A quantum dot of 17 unit cubes in two layers

Layer 1:
A B · ·
C D E ·
F G H I

Layer 2:
J K · ·
L M N ·
O P Q ·

Layers are stacked along z, with x to the right and y up the page. Bound the lowest eigenvalue λ of the continuum −∇² in the union of A to Q, with ψ = 0 on its surface. Then bound the probabilities of some well-occupied cubes.

Bounds, including those on probabilities, are rounded outwards (lower ones down, upper ones up). Gaps and the probabilities' ranges come from the printed bounds.

Enlarging the dot lowers λ, so the enclosing 4×3×2 box gives λ ≥ π²(1/16 + 1/9 + 1/4) ≥ 4.180. The ball of the same volume 17, with a radius just under 1.5951, lies lower too (Faber–Krahn), so λ ≥ π²/1.5951² ≥ 3.879. Along a wall-to-wall chord of length ℓ, the kinetic energy is at least π²/ℓ² per unit probability. Summed over the axis-parallel chords through a point, 1/ℓ² is 1/16 + 1/9 + 1/4 = 61/144 in F and G; 1/9 + 1/9 + 1/4 = 17/36 in C, D, L, M, O and P; 1/16 + 1/4 + 1/4 = 9/16 in H; 1/9 + 1/4 + 1/4 = 11/18 in A, B, E, J, K, N and Q; 1/16 + 1 + 1 = 33/16 in I. So λ ≥ 61π²/144 ≥ 4.180.

A plane section, which costs at least its own lowest level (certified separately), can replace two of the chords. Each cube then pays for its section and for the chord normal to it.

normal | sections and their lower bounds | a cheapest cube | λ ≥
x | ACFJLO, BDGKMP 3.56; EHNQ 4.93; I 19.73 | F: 3.56 + π²/16 | 4.17
y | FGHIOPQ 3.49; CDELMN 3.56; ABJK 4.93 | F: 3.49 + π²/9 | 4.58
z | ABCDEFGHI 2.69; JKLMNOPQ 2.72 | A: 2.69 + π²/4 | 5.15

The inscribed 2×3×2 box ABCDFGJKLMOP gives λ ≤ 11π²/18 ≤ 6.032. A better trial state mixes the normalized ground states of two boxes, each extended by zero: u₁ on ABCDFGJKLMOP (2×3×2, level 6.032) and u₂ on CDEFGHLMNOPQ (3×2×2, level 6.032). Where they overlap, (∫uᵢuⱼ, ∫∇uᵢ·∇uⱼ) is (0.656, 3.06) for u₁u₂. These are rounded to the safe side, and ψ = u₁ + u₂ has ∫ψ² ≥ 3.312 and ∫|∇ψ|² ≤ 18.184, so λ ≤ 5.491.

Hersch's method gives each shared face its own number p, and adds p∫ψ² over that face to the energy on one side and −p∫ψ² on the other, which changes nothing in total. Each cube then separates into intervals with these Robin coefficients at their ends (∞ at walls), and λ is at least the lowest cube's level. The table gives each interval's two coefficients and its ground state, with rounded constants and coordinates measured within the cube, and adds up the exact levels, each rounded down.

cube | x ends: ground state | y | z | level ≥
A | (∞, −0.39): sin(1.27x) | (−0.65, ∞): sin(0.990(1−y)) | (∞, 0): sin(πz/2) | 1.62 + 0.97 + 2.46 = 5.05
B | (0.39, ∞): sin(1.79(1−x)) | (−1.19, ∞): sinh(0.769(1−y)) | (∞, 0.01): sin(1.58z) | 3.18 − 0.60 + 2.48 = 5.06
C | (∞, −0.42): sin(1.25x) | (0.51, 0.65): cos(1.03y − 0.46) | (∞, 0): sin(πz/2) | 1.55 + 1.05 + 2.46 = 5.06
D | (0.42, 1.11): cos(1.13x − 0.36) | (0.42, 1.19): cos(1.15y − 0.35) | (∞, 0): sin(πz/2) | 1.27 + 1.32 + 2.46 = 5.05
E | (−1.11, ∞): sinh(0.581(1−x)) | (0.23, ∞): sin(1.70(1−y)) | (∞, 0.02): sin(1.58z) | −0.34 + 2.90 + 2.50 = 5.06
F | (∞, −0.53): sin(1.13x) | (∞, −0.51): sin(1.15y) | (∞, 0): sin(πz/2) | 1.28 + 1.33 + 2.46 = 5.07
G | (0.53, 0.63): cos(1.03x − 0.48) | (∞, −0.42): sin(1.25y) | (∞, 0): sin(πz/2) | 1.05 + 1.55 + 2.46 = 5.06
H | (−0.63, 3.83): sin(0.613(1−x) + 0.16) | (∞, −0.23): sin(1.41y) | (∞, 0.13): sin(1.65z) | 0.37 + 1.98 + 2.72 = 5.07
I | (−3.83, ∞): sinh(3.83(1−x)) | (∞, ∞): sin(πy) | (∞, ∞): sin(πz) | −14.65 + 9.86 + 9.86 = 5.07
J | (∞, −0.39): sin(1.27x) | (−0.65, ∞): sin(0.990(1−y)) | (0, ∞): cos(πz/2) | 1.62 + 0.97 + 2.46 = 5.05
K | (0.39, ∞): sin(1.79(1−x)) | (−1.18, ∞): sinh(0.748(1−y)) | (−0.01, ∞): sin(1.56(1−z)) | 3.18 − 0.56 + 2.44 = 5.06
L | (∞, −0.42): sin(1.25x) | (0.51, 0.65): cos(1.03y − 0.46) | (0, ∞): cos(πz/2) | 1.55 + 1.05 + 2.46 = 5.06
M | (0.42, 1.14): cos(1.14x − 0.35) | (0.41, 1.18): cos(1.14y − 0.34) | (0, ∞): cos(πz/2) | 1.29 + 1.31 + 2.46 = 5.06
N | (−1.14, ∞): sinh(0.657(1−x)) | (0.33, ∞): sin(1.76(1−y)) | (−0.02, ∞): sin(1.56(1−z)) | −0.44 + 3.08 + 2.42 = 5.06
O | (∞, −0.53): sin(1.13x) | (∞, −0.51): sin(1.15y) | (0, ∞): cos(πz/2) | 1.28 + 1.33 + 2.46 = 5.07
P | (0.53, 0.6): cos(1.02x − 0.48) | (∞, −0.41): sin(1.26y) | (0, ∞): cos(πz/2) | 1.03 + 1.57 + 2.46 = 5.06
Q | (−0.6, ∞): sin(1.05(1−x)) | (∞, −0.33): sin(1.33y) | (−0.13, ∞): sin(1.48(1−z)) | 1.10 + 1.76 + 2.20 = 5.06

Hence λ ≥ 5.05, set by A, D and J, which falls short of the planes' 5.15. Subdividing tightens this. Each row below uses the optimal p on its grid for the lower bound, and Rayleigh–Ritz with piecewise triquadratic functions for the upper one. Graded parts grow as 1:3:5 from both ends.

parts per side | numbers p | functions | lower | upper | gap/upper | time
1 | 29 | 65 | 5.07 | 5.24 | 3.2% | 10 ms
2 equal | 320 | 771 | 5.127 | 5.200 | 1.4% | 70 ms
4 equal | 2912 | 7367 | 5.159 | 5.193 | 0.65% | 1.3 s
4 graded | 2912 | 7367 | 5.165 | 5.191 | 0.50% | 1.5 s
6 graded | 10224 | 26315 | 5.176 | 5.190 | 0.27% | 12 s

Add a potential ±v where the ground state has probability P. As a trial state it gives λ(±v) ≤ λ ± vP, so with λ ≤ 5.190, Hersch's lower bounds on λ(+v) and λ(−v) confine P.

place | v | λ(+v) ≥ | λ(−v) ≥ | proved range of P | best trial state
D | 1 | 5.341 | 4.969 | 15.1% to 22.1% | 18.5%
M | 1 | 5.341 | 4.969 | 15.1% to 22.1% | 18.4%
G | 2 | 5.317 | 4.961 | 6.3% to 11.5% | 8.8%